Density-matrix bounds for triplet GaH₂⁻ as its Ga–H bonds stretch, (6e, 6o)

The model geometry, chosen for the triplet, is C2v, with these bond lengths in Å: each Ga–H 1.61. Angle: H1–Ga–H2 120°. From there Ga–H1 and Ga–H2 are set to r = 1.4, 1.61, 1.9, 2.3, 2.7, 3.2 and 4 Å, the pieces moving rigidly. At each point H is the Coulomb Hamiltonian of 6 electrons in the 6 natural orbitals of a ³B₁ CASSCF/def2-SVP solution, with 14 inner orbitals (7 a₁, 1 a₂, 3 b₁, 3 b₂) kept full. This finite model is defined by its integrals in double precision, and its lower bounds say nothing about the continuum.

Orbitals at 1.61 Å (C2v labels; main atomic weights):
1 (a₁): σ(Ga–H); H 1s 49%, Ga 4s 45%
2 (b₂): σ(Ga–H); H 1s 61%, Ga 4p 39%
3 (a₁): on Ga; Ga 4p 62%, Ga 4s 28%
4 (b₁): Ga 4pπ
5 (a₁): σ*(Ga–H); H 1s 42%, Ga 4p 30%
6 (b₂): σ*(Ga–H); Ga 4p 57%, H 1s 37%

E(r) is H's lowest triplet eigenvalue, in millihartree (mEh) from −1924.099 hartree. The correlation energy will mean its depth below Φ, the high-spin determinant of these orbitals with most weight in that state. How do the lower bounds hold up along this path, and what do they prove about its shape?

Energy bounds are rounded outwards (lower ones down, upper ones up). The gaps and percentages that follow come from the printed numbers, and are rounded up where marked ≤.

⟨H⟩ is linear in the one- and two-electron density matrices (the moments), so its minimum under conditions that every state obeys is a lower bound, here certified in interval arithmetic. The minimizing moments are called the optimum. With annihilators a, occupations n = a†a and their total N, ⟨B†B⟩ ≥ 0 for any linear combination B of monomials aa (D), a†a† (Q) or a†a (G). For aaa (T1) or a†aa (T2), the three-electron terms cancel in ⟨B†B + BB†⟩ ≥ 0. With S_z = S = 1, the sum rules are ⟨X(N↑ − 4)⟩ = ⟨X(N↓ − 2)⟩ = ⟨XS₊⟩ = 0 for X = 1 or a†a.

Full CI gives the trial state Ψ (³B₁), which is numerically exact, so the gaps below are the lower bounds' own slack.
r | natural occupations | weight of Φ | correlation energy | E ≤
1.4 Å | 1.99 1.98 1.00 1.00 0.02 0.01 | 0.98 | 26.1 | 2.463
1.61 Å | 1.98 1.97 1.00 1.00 0.03 0.02 | 0.97 | 29.9 | −29.739
1.9 Å | 1.97 1.95 1.00 1.00 0.05 0.03 | 0.95 | 38.7 | −13.932
2.3 Å | 1.95 1.90 1.01 1.00 0.08 0.06 | 0.91 | 56.6 | 32.615
2.7 Å | 1.95 1.84 1.02 1.00 0.11 0.09 | 0.85 | 72.6 | 69.509
3.2 Å | 1.96 1.76 1.02 1.00 0.18 0.09 | 0.80 | 82.6 | 97.091
4 Å | 1.96 1.65 1.01 1.00 0.29 0.08 | 0.72 | 101 | 121.316

Lower bounds, with each gap as a share of the correlation energy:
r | DQ | DQG | DQG+T1 | DQG+T1+T2
1.4 Å | −10.03 (48%) | 1.598 (3.3%) | 2.413 (0.19%) | 2.462 (≤ 0.0039%)
1.61 Å | −42.01 (41%) | −30.748 (3.4%) | −29.817 (0.26%) | −29.741 (≤ 0.0067%)
1.9 Å | −28.65 (38%) | −15.238 (3.4%) | −14.057 (0.32%) | −13.937 (0.013%)
2.3 Å | 10.7 (39%) | 30.637 (3.5%) | 32.391 (0.40%) | 32.600 (0.027%)
2.7 Å | 38.8 (42%) | 66.38 (4.3%) | 69.120 (0.54%) | 69.488 (0.029%)
3.2 Å | 47.3 (60%) | 92.95 (5.0%) | 96.393 (0.85%) | 97.061 (0.036%)
4 Å | 47.6 (73%) | 116.85 (4.4%) | 120.388 (0.92%) | 121.270 (0.046%)
mean seconds | 0.07 | 0.1 | 0.2 | 1

Next is the DQG optimum, uncertified. An eigenvalue is the least value of a condition's mean square over B with coefficients of norm 1 (– if above −10⁻⁵).
r | DQG gap | largest difference from Ψ's occupations | T1 eigenvalue | T2 eigenvalue | gap closed by T1
1.4 Å | 0.865 | 0.0011 | −0.0019 | −0.0035 | 94%
1.61 Å | 1.009 | 0.0014 | −0.0025 | −0.0041 | 92%
1.9 Å | 1.306 | 0.0023 | −0.0036 | −0.0055 | 90%
2.3 Å | 1.978 | 0.0057 | −0.0072 | −0.010 | 89%
2.7 Å | 3.129 | 0.0089 | −0.011 | −0.017 | 88%
3.2 Å | 4.141 | 0.016 | −0.018 | −0.023 | 83%
4 Å | 4.466 | 0.030 | −0.019 | −0.023 | 79%

At 1.61 Å, Ψ has the leading weights |221100⟩ 0.973, |111111⟩ 0.0072, |201120⟩ 0.0049 (digits are occupations of that point's natural orbitals, in order). The DQG optimum violates T1, for example on orbitals 2 [σ(Ga–H)], 3 [on Ga] and 5, 6 [σ*(Ga–H)]. Take B₁ = a₆↓a₃↓a₂↑ and B₂ = a₆↓a₅↓a₂↑ (braces are anticommutators).
rounded mean of | Ψ | DQG
{B₁†, B₁} = n₂↑n₃↓n₆↓ + (1−n₂↑)(1−n₃↓)(1−n₆↓) = 1 − n₂↑ − n₃↓ − n₆↓ + n₂↑n₃↓ + n₂↑n₆↓ + n₃↓n₆↓ | 0.0069 | 0.0047
{B₂†, B₂} = n₂↑n₅↓n₆↓ + (1−n₂↑)(1−n₅↓)(1−n₆↓) | 0.0036 | 0.0041
{B₁†, B₂} = [n₂↑n₆↓ − (1−n₂↑)(1−n₆↓)]a†₃↓a₅↓ = −(1 − n₂↑ − n₆↓)a†₃↓a₅↓ | −0.0048 | −0.0054
In the last column the cross term's size exceeds the Cauchy–Schwarz limit √(0.0047×0.0041) = 0.0044. For B = B₁ + B₂, ⟨B†B + BB†⟩ = 0.0047 + 0.0041 − 2×0.0054 = −0.0020, against 0.0009 in Ψ. Alone, this 2×2 block gives E ≥ −30.702, closing 4.6% of the gap.

That optimum also violates T2, for example on orbitals 2 [σ(Ga–H)] and 4 [Ga 4pπ]. For B = a†₂↑a₄↓a₄↑, {B†, B} = (1−n₂↑)n₄↑n₄↓ + n₂↑(1−n₄↑)(1−n₄↓) = n₂↑ − n₂↑n₄↑ − n₂↑n₄↓ + n₄↑n₄↓ has the rounded mean 0.0000 in Ψ, but −0.0003 in that optimum. Alone, this inequality gives E ≥ −30.746, closing 0.2% of the gap.

At 4 Å, where the DQG gap is largest in mEh, Ψ has the leading weights |221100⟩ 0.721, |211110⟩ 0.154, |201120⟩ 0.052. The DQG optimum violates T1, for example on orbitals 1 [Ga 4s], 2 [σ(Ga–H)], 5 [σ*(Ga–H)] and 6 [Ga 4p]. Take B₁ = a₆↑a₂↓a₁↓ and B₂ = a₆↓a₅↑a₁↓.
rounded mean of | Ψ | DQG
{B₁†, B₁} = n₁↓n₂↓n₆↑ + (1−n₁↓)(1−n₂↓)(1−n₆↑) = 1 − n₁↓ − n₂↓ − n₆↑ + n₁↓n₂↓ + n₁↓n₆↑ + n₂↓n₆↑ | 0.008 | 0.012
{B₂†, B₂} = n₁↓n₅↑n₆↓ + (1−n₁↓)(1−n₅↑)(1−n₆↓) | 0.006 | −0.002
{B₁†, B₂} = [n₁↓ + (1−n₁↓)]a†₂↓a†₆↑a₆↓a₅↑ = a†₂↓a†₆↑a₆↓a₅↑ | −0.001 | −0.011
The last column's −0.002 for B₂ is already impossible, and the cross term makes it worse. For B = B₁ + B₂, ⟨B†B + BB†⟩ = 0.012 − 0.002 − 2×0.011 = −0.012, against 0.012 in Ψ. Alone, this 2×2 block gives E ≥ 116.97, closing 2.7% of the gap.

That optimum also violates T2, for example on orbitals 1 [Ga 4s] and 4 [Ga 4pπ]. For B = a†₁↑a₄↑a₁↓, {B†, B} = (1−n₁↑)n₁↓n₄↑ + n₁↑(1−n₁↓)(1−n₄↑) = n₁↑ − n₁↑n₁↓ − n₁↑n₄↑ + n₁↓n₄↑ has the mean 0.001 in Ψ, but −0.006 in that optimum. Alone, this inequality gives E ≥ 116.97, closing 2.7% of the gap.

One point's lower bound and another's upper bound enclose E(4 Å) − E(1.61 Å), which the trial energies put at 151.055.
conditions | at least | at most | width over that
DQG | 116.85 − (−29.739) = 146.589 | 121.316 − (−30.748) = 152.064 | 3.6%
DQG+T1 | 120.388 − (−29.739) = 150.127 | 121.316 − (−29.817) = 151.133 | 0.67%
DQG+T1+T2 | 121.270 − (−29.739) = 151.009 | 121.316 − (−29.741) = 151.057 | 0.032%
DQ proves that 1.61 Å is the lowest of these points in this orbital space.